Is the ground state in a magnetic field rotationally symmetric?

(a) A particle in the plane has H = −∇² − BL + B²r²/4 + v, with L its angular momentum, B = 2 and v = r⁴/4 + 16/r². Let E(m) be its lowest energy with L = m. Without a field the ground state has m = 0. Prove or refute that it still has.
(b) As in (a), with v = r⁴ + 16/r².
(c) As in (a), with v = 2r⁴ + 16/r².

Bounds are rounded outwards (lower ones down, upper ones up). Differences and percentages come from the rounded numbers as printed.

(a) For ψ = rᵐe^(imθ)f(r) with m ≥ 0, f is a radial function in 2m + 2 dimensions with V = v + B²r²/4 − mB, and E(−m) = E(m) + 2mB.

For m = 3, V = r⁴/4 + r² − 6 + 16/r². Take f = φ = r³ e^(−r²), so that f′/φ = 3/r − 2r. Averaging over the normalized φ², ⟨rⁿ⁺²⟩/⟨rⁿ⟩ = (n + 14)/4, so ⟨1/r²⟩ = 1/3, ⟨r²⟩ = 7/2 and ⟨r⁴⟩ = 14. Then
  kinetic = ⟨4r² − 12 + 9/r²⟩ = 14 − 12 + 3 = 5
  potential = ⟨r⁴/4 + r² − 6 + 16/r²⟩ = 7/2 + 7/2 − 6 + 16/3 = 19/3
and E(3) ≤ 5 + 19/3 = 34/3 < 11.34.

For m = 0, V = r⁴/4 + r² + 16/r². For real W(r), integrating ‖ψ′ + Wψ‖² by parts gives H = A†A + U, with A = d/dr + W and U = V + div W − W², where div W = W′ + W/r (it is enough to treat ψ that vanish near r = 0). As A†A ≥ 0, E(0) ≥ inf U, and a number lies under U if the difference can be written with no negative term. With W = br + a, U = r⁴/4 + (1 − b²)r² − 2abr + 2b − a² + a/r + 16/r², and inf U is largest near a = −4.96 and b = 3.20. For W = 13r/4 − 41/8,
  div W = 13/2 − 41/(8r) and W² = 169r²/16 − 533r/16 + 1681/64
  U = r⁴/4 − 153r²/16 + 533r/16 − 1265/64 − 41/(8r) + 16/r²
  r²(U − 217/16) = r⁶/4 − 153r⁴/16 + 533r³/16 − 2133r²/64 − 41r/8 + 16 = (r − 4/3)²[r(r − 8/3)²(r/4 + 2) + (95/144)(r − 349/114)² + 2239/8208] + 2(r − 487/324)² + 233/52488 ≥ 0
so E(0) ≥ 217/16 > 13.56.

So the claim is false. Uncertified, the levels for m = 0 to 5 are 14.003, 12.404, 11.553, 11.322, 11.573 and 12.196. The proved E(0) − E(3) ≥ 13.56 − 11.34 = 2.22 is 83% of the numerical difference.

(b) For m = 2, V = r⁴ + r² − 4 + 16/r². Take f = φ = r^(7/2) e^(−3r²/2), so that f′/φ = 7/(2r) − 3r. Averaging over the normalized φ², ⟨rⁿ⁺²⟩/⟨rⁿ⟩ = (n + 13)/6, so ⟨1/r²⟩ = 6/11, ⟨r²⟩ = 13/6 and ⟨r⁴⟩ = 65/12. Then
  kinetic = ⟨9r² − 21 + 49/(4r²)⟩ = 39/2 − 21 + 147/22 = 57/11
  potential = ⟨r⁴ + r² − 4 + 16/r²⟩ = 65/12 + 13/6 − 4 + 96/11 = 1625/132
and E(2) ≤ 57/11 + 1625/132 = 2309/132 < 17.50.

For m = 0, V = r⁴ + r² + 16/r². With W = br + a, U = r⁴ + (1 − b²)r² − 2abr + 2b − a² + a/r + 16/r², and inf U is largest near a = −6.34 and b = 4.88. For W = 14r/3 − 6,
  div W = 28/3 − 6/r and W² = 196r²/9 − 56r + 36
  U = r⁴ − 187r²/9 + 56r − 80/3 − 6/r + 16/r²
  r²(U − 299/16) = r⁶ − 187r⁴/9 + 56r³ − 2177r²/48 − 6r + 16 = (r − 4/3)²[r(r − 5/3)²(r + 6) + (16/9)(r − 89/48)² + 925/324] + r/486 + 43/729 ≥ 0
so E(0) ≥ 299/16 > 18.68.

So the claim is false. Uncertified, the levels for m = 0 to 4 are 19.218, 17.797, 17.461, 18.033 and 19.323. The proved E(0) − E(2) ≥ 18.68 − 17.5 = 1.18 is 67% of the numerical difference.

(c) For m = 1, V = 2r⁴ + r² − 2 + 16/r². Take f = φ = r⁴ e^(−7r²/4), so that f′/φ = 4/r − 7r/2. Averaging over the normalized φ², ⟨rⁿ⁺²⟩/⟨rⁿ⟩ = (n + 12)/7, so ⟨1/r²⟩ = 7/10, ⟨r²⟩ = 12/7 and ⟨r⁴⟩ = 24/7. Then
  kinetic = ⟨49r²/4 − 28 + 16/r²⟩ = 21 − 28 + 56/5 = 21/5
  potential = ⟨2r⁴ + r² − 2 + 16/r²⟩ = 48/7 + 12/7 − 2 + 56/5 = 622/35
and E(1) ≤ 21/5 + 622/35 = 769/35 < 21.98.

For m = 0, V = 2r⁴ + r² + 16/r². With W = br + a, U = 2r⁴ + (1 − b²)r² − 2abr + 2b − a² + a/r + 16/r², and inf U is largest near a = −7.14 and b = 6.09. For W = 6r − 7,
  div W = 12 − 7/r and W² = 36r² − 84r + 49
  U = 2r⁴ − 35r² + 84r − 37 − 7/r + 16/r²
  r²(U − 91/4) = 2r⁶ − 35r⁴ + 84r³ − 239r²/4 − 7r + 16 = (r − 5/3)²[r(r − 7/6)²(2r + 34/3) + (97/18)(r − 199/194)² + 4625/62856] + r/162 + 131/2916 ≥ 0
so E(0) ≥ 91/4 = 22.75.

So the claim is false. Uncertified, the levels for m = 0 to 3 are 23.235, 21.947, 21.994 and 23.162. The proved E(0) − E(1) ≥ 22.75 − 21.98 = 0.77 is 60% of the numerical difference.